A lower bound on the ¹D° energy of Tc³⁷⁺, starting from three moments of the distance between electrons

In Tc³⁷⁺, N = 6 electrons move around a fixed nucleus of charge Z = 43. In atomic units their nonrelativistic Hamiltonian is H = Σ h_i + Σ 1/r_ij, with h = −½∇² − Z/r and the second sum over the 15 pairs. We bound E, the lowest energy with total spin S = 0, orbital angular momentum L = 2 and odd parity, in the continuum and not just in a basis set. H conserves those and the z components of S and L, so we fix them all. States and levels of H always mean those of this sector. Working is shown rounded, but the final bounds have been verified in interval arithmetic from the exact integrals. Bounds on E are rounded outwards, and the windows between them come from the printed numbers. Some other working uses unrounded values, so its last digits may not match, and a number printed as zero may only be small.

Shells and pairs
The levels of h are −Z²/2n², which is −924.5 for the K shell (1s) and −231.125 for the L shell (2s and 2p). Call everything orthogonal to them external, or X. There h ≥ −Z²/18 = −102.7. The lowest occupation of the shells is K²L⁴, with a one-electron energy of −(3/2)Z² = −2773.5. Its only ¹D° term comes from the configuration 1s² 2s 2p³.

The mean of any function of r₁₂ in a pair state is a combination of the direct and exchange radial integrals F^k and G^k of its k-th Legendre component. For Z = 1 these are:
integral | r₁₂ | 1/r₁₂ | 1/r₁₂²
F⁰(1s,1s) | 35/16 | 5/8 | 2/3
F⁰(1s,2s) | 1007/162 | 17/81 | 0.09007
G⁰(1s,2s) | −896/19683 | 16/729 | 512/10935
F⁰(1s,2p) | 2549/486 | 59/243 | 0.08833
G¹(1s,2p) | −896/2187 | 112/2187 | 256/3645
F⁰(2s,2s) | 2167/256 | 77/512 | 4/105
F⁰(2s,2p) | 2001/256 | 83/512 | 17/420
G¹(2s,2p) | −837/256 | 45/512 | 3/56
F⁰(2p,2p) | 1815/256 | 93/512 | 11/210
F²(2p,2p) | −165/256 | 45/512 | 2/21

They scale as 1/Z, Z and Z². Here are the pair states at Z = 43, with the mean number of pairs that the ¹D° term has in each.
pair | number | integrals | ⟨r₁₂⟩ | ⟨1/r₁₂⟩ | ⟨1/r₁₂²⟩
1s² ¹S | 1 | F⁰ | 0.05087 | 26.88 | 1233
1s2s ¹S | 1/2 | F⁰ + G⁰ | 0.1435 | 9.968 | 253.1
1s2s ³S | 3/2 | F⁰ − G⁰ | 0.1456 | 8.081 | 79.96
1s2p ¹P° | 3/2 | F⁰ + (1/3)G¹ | 0.1188 | 11.17 | 206.6
1s2p ³P° | 9/2 | F⁰ − (1/3)G¹ | 0.1251 | 9.706 | 120.0
2s² ¹S | 0 | F⁰ | 0.1969 | 6.467 | 70.44
2s2p ¹P° | 3/2 | F⁰ + (1/3)G¹ | 0.1564 | 8.230 | 107.9
2s2p ³P° | 3/2 | F⁰ − (1/3)G¹ | 0.2071 | 5.711 | 41.82
2p² ¹S | 0 | F⁰ + (2/5)F² | 0.1589 | 9.322 | 167.3
2p² ³P | 3/2 | F⁰ − (1/5)F² | 0.1679 | 7.055 | 61.63
2p² ¹D | 3/2 | F⁰ + (1/25)F² | 0.1643 | 7.962 | 103.9
The pairs 2s² ¹S and 2p² ¹S have the same symmetry. The element between them, −G¹(2s,2p)/√3, is 0.04390 for r₁₂ and −2.182 for 1/r₁₂.

The upper bound
Summed over the pairs, the repulsion is 26.88 + (1/2)·9.968 + (3/2)·8.081 + (3/2)·11.17 + (9/2)·9.706 + (3/2)·8.230 + (3/2)·5.711 + (3/2)·7.055 + (3/2)·7.962 = 147.9, so the hydrogenic state has the energy −2625.6. With Z − q in place of Z in its orbitals, it has −(3/2)(Z² − q²) + 3.439(Z − q). That is least at q = 1.15, and gives E ≤ −2627.6. Hydrogenic orbitals with the separate charges 42.6 for 1s, 41.3 for 2s and 40.4 for 2p, made orthogonal in order of n, give E ≤ −2628.9.

A first lower bound
Bazley's inequality says that 1/r₁₂ ≥ Π(Π r₁₂ Π)⁻¹Π for any projector Π on pair states. For each pair we may choose Π according to where the other electrons are, since that commutes with everything that acts on the pair. Take Π to project on the KK, KL or LL pair states, whichever makes the number of K electrons 2. The resulting Hamiltonian conserves the occupation of the shells. With two K electrons, each pair within the K and L shells keeps a repulsion of 1/⟨r₁₂⟩. The exception is 2s² ¹S with 2p² ¹S, whose 2 × 2 matrix has to be inverted. That gives them 5.413 and 6.707, with −1.496 between them. All other pairs keep nothing.

In K²L⁴ the repulsion kept is 19.66 + (1/2)·6.969 + (3/2)·6.867 + (3/2)·8.418 + (9/2)·7.990 + (3/2)·6.393 + (3/2)·4.828 + (3/2)·5.957 + (3/2)·6.087 = 116.9, which gives an energy of −2656.6. In K²L³X, the K and L electrons must have spin 1/2. Of such terms, 1s² 2s² 2p with 1s² 2p³ ²P° keeps the least repulsion, 19.66 + 6.969 + 3·6.867 + (1/2)·8.418 + (3/2)·7.990 + 5.413 + (1/2)·6.393 + (3/2)·4.828 = 79.3 in 1s² 2s² 2p, likewise 86.7 in 1s² 2p³, and −1.2 between them. The lower eigenvalue of that matrix is 79.1. In the same way, each other occupation that occurs in the sector has a floor under its energy.
occupation | one-electron energy ≥ | lowest term | repulsion kept | floor
K²L³X | −2645.1 | 1s² 2s² 2p with 1s² 2p³ ²P° | 79.1 | −2566.0
K²L²X² | −2516.7 | 1s² 2s² with 1s² 2p² ¹S | 52.3 | −2464.4
KL⁵ | −2080.1 | – | 0 | −2080.1
KL⁴X | −1951.7 | – | 0 | −1951.7
KL³X² | −1823.3 | – | 0 | −1823.3
L⁵X | −1258.3 | – | 0 | −1258.3
L⁴X² | −1129.9 | – | 0 | −1129.9
Of the remaining occupations that symmetry doesn't rule out, K²LX³ has the lowest floor, −2354.8.
Every floor is higher, so E ≥ −2656.6.

Spending the spare energy
The other occupations have energy to spare, and we can trade it for more repulsion in the lowest one. Write V = 1/r₁₂, W = Π(Π r₁₂ Π)⁻¹Π and Q = 1 − Π. Bazley's inequality loses Δ = ΠVΠ − W. For any operator Y, expanding (1 − r₁₂Y)†V(1 − r₁₂Y) ≥ 0 gives V ≥ Y + Y† − Y†r₁₂Y. With Y = (1 − τ)W + τVΠ, that is V ≥ ΠVΠ − (1 − τ)²Δ + τ(QVΠ + ΠVQ). The last term takes the pair out of Π, and we remove it by completing a square with any κ > 0:
V ≥ ΠVΠ − (1 − τ)²Δ − τ²σ²/κ − κQ, where σ² = ΠV²Π − (ΠVΠ)².
The best τ is Δκ/(Δκ + σ²), which recovers τΔ. In return, a pair that is outside Π now attracts with strength κ. We use this only where the other electrons' shells are those of K²L⁴ less a pair in Π, with its own κ and τ for KK, KL and LL pairs, and keep Bazley's inequality elsewhere.

For example, 1s2p ³P° has Δ = 9.706 − 1/0.1251 = 1.72 and σ² = 120.0 − 9.706² = 25.8. For small κ a class of pairs recovers about κΔ²/σ². Q can be divided as well. Let a pair with both electrons external pay κ′ in place of κ. If σ′² is the share of σ² that comes from such states, then σ²/κ becomes (σ² − σ′²)/κ + σ′²/κ′. Finding σ′² takes further exact integrals, beyond the three moments. Summed over the pairs:
pairs | Δ | σ² | σ′² | Δ²/σ²
KK | 7.22 | 510 | 354 | 0.10
KL | 15.2 | 338 | 125 | 0.68
LL | 8.54 | 153 | 85.6 | 0.48

Each other occupation pays for every pair whose removal leaves the same shells as removing a pair from K²L⁴. Its spare energy, the height of its floor above −2656.6, has to cover both that payment and the gain in the bound.
occupation | spare energy | payment
K²L³X | 90.6 | 2κ_KL + 3κ_LL
K²L²X² | 192.2 | κ′_LL
KL⁵ | 576.5 | 5κ_KK + 10κ_KL
KL⁴X | 704.9 | κ_KK + 4κ_KL
KL³X² | 833.3 | κ′_KL
L⁵X | 1398 | 5κ_KK
L⁴X² | 1527 | κ′_KK

The occupation with the least to spare for each payment is K²L³X. A unit of its spare energy buys at first 0.68/2 = 0.34 from KL pairs or 0.48/3 = 0.16 from LL pairs, if κ′ = κ. It pays nothing for KK pairs, so only the other occupations limit κ_KK. We optimize the prices in several forms, to two digits, and note which occupation has the least left over.
form | κ_KK | κ_KL | κ_LL | κ′_KK | κ′_KL | κ′_LL | least left over | gain
all equal | 15 | 15 | 15 | 15 | 15 | 15 | K²L³X | 11.3
only KK pairs | 110 | 0 | 0 | 110 | 0 | 0 | KL⁵ | 4.4
only KK and KL pairs | 36 | 38 | 0 | 36 | 38 | 0 | K²L³X | 12.0
only KK and LL pairs | 110 | 0 | 27 | 110 | 0 | 27 | K²L³X | 9.5
κ′ = κ in each class | 70 | 21 | 11 | 70 | 21 | 11 | K²L³X | 14.2
all free | 69 | 21 | 9.8 | 1500 | 810 | 170 | K²L³X | 19.0

The proof
KK pairs: σ²/κ is 156/69 + 354/1500 = 2.50, so take τ = 0.74 ≈ 7.22/(7.22 + 2.50). The loss is 0.26²·7.22 + 0.74²·2.50 = 1.86.
KL pairs: σ²/κ is 212/21 + 125/810 = 10.3, so take τ = 0.60 ≈ 15.2/(15.2 + 10.3). The loss is 0.40²·15.2 + 0.60²·10.3 = 6.13.
LL pairs: σ²/κ is 66.9/9.8 + 85.6/170 = 7.33, so take τ = 0.54 ≈ 8.54/(8.54 + 7.33). The loss is 0.46²·8.54 + 0.54²·7.33 = 3.95.
So K²L⁴ keeps a repulsion of 147.9 − 12.0 = 135.9, for an energy of −2637.6. After paying, the lowest other floors are −2566.0 − 2·21 − 3·9.8 = −2637.4 for K²L³X, −2080.1 − 5·69 − 10·21 = −2635.1 for KL⁵ and −2464.4 − 170 = −2634.4 for K²L²X².

Result
−2637.6 ≤ E ≤ −2628.9. The window of 8.7 is 5.9% of the hydrogenic state's repulsion, where Bazley's inequality alone left 27.7.